A Delsarte–Yudin test of 18 mutually unbiased bases in dimension 17 as a ground state of 1/r on ℂP¹⁶

N = 306 pure states of a system with 17 levels act as classical particles. Unit vectors x and y have the distance r = √(1 − |⟨x,y⟩|²). The energy E sums 1/r over all 46665 pairs, and E₀ is its minimum. The candidate is all 18 mutually unbiased bases that are known to exist here.

Bounds are rounded outwards (lower ones down, upper ones up).

A vector is orthogonal to the 16 others of its basis, and has squared overlap 1/17 with the 289 in other bases.

With t = |⟨x,y⟩|², a pair has f(t) = 1/(1 − t)^(1/2). The zonal polynomials of ℂP¹⁶ are P₁ = (17t − 1)/16, P₂ = (171t² − 36t + 1)/136, P₃ = (1330t³ − 570t² + 57t − 1)/816, … Decimals are calculated from unrounded values, and then rounded.
t | partners n | f | P₁ | P₂ | P₃
0 | 16 | 1 | −1/16 | 1/136 | −1/816
1/17 | 289 | 1.030776406 | 0 | −19/4913 | 200/250563
So E/N = ½ Σ n f = 156.9471907. The candidate's structure factors S_k = 1 + Σ n P_k are S₁ = 0, S₂ = 0, S₃ = 350/289, so it's a 2-design. Any configuration's S_k are sums of squares, and for h = Σ c_k P_k,
2E/N = 306c₀ − h(1) + Σ n (f − h) + Σ_(k≥1) c_k S_k.
A bound needs h ≤ f and c₁, c₂, … ≥ 0.

Equality needs h to touch f at each of the candidate's values of t, tangentially except at 0. That takes degree 2, which the design's strength covers. The divided differences of f at 0, 1/17, 1/17 are
order 0: 1, 1.030776406, 1.030776406
order 1: 0.5231989089, 0.5475999659
order 2: 0.4148179695
Newton's products expand as
t = 1/17 + (16/17) P₁
t(t − 1/17) = 8/2601 + (784/5491) P₁ + (136/171) P₂
So h = 1.032052279 + 0.5516498359 P₁ + 0.3299137067 P₂. The slack f − h = t(t − 1/17)² f⁽³⁾(ξ)/6 is nonnegative, like every derivative of f.

Hence E₀/N ≥ (306c₀ − h(1))/2 ≈ (306 × 1.032052279 − 1.91361582)/2. Both slack sums vanish exactly on the candidate, so it is a ground state, and 156.947190 ≤ E₀/N ≤ 156.947191. Newton's products have no negative coefficient on P₁, P₂, …, so the proof works for every f with nonnegative derivatives: the candidate is universally optimal in Cohn and Kumar's sense.

Lower degrees give 156.936 (degree 1, contacts at 0.056).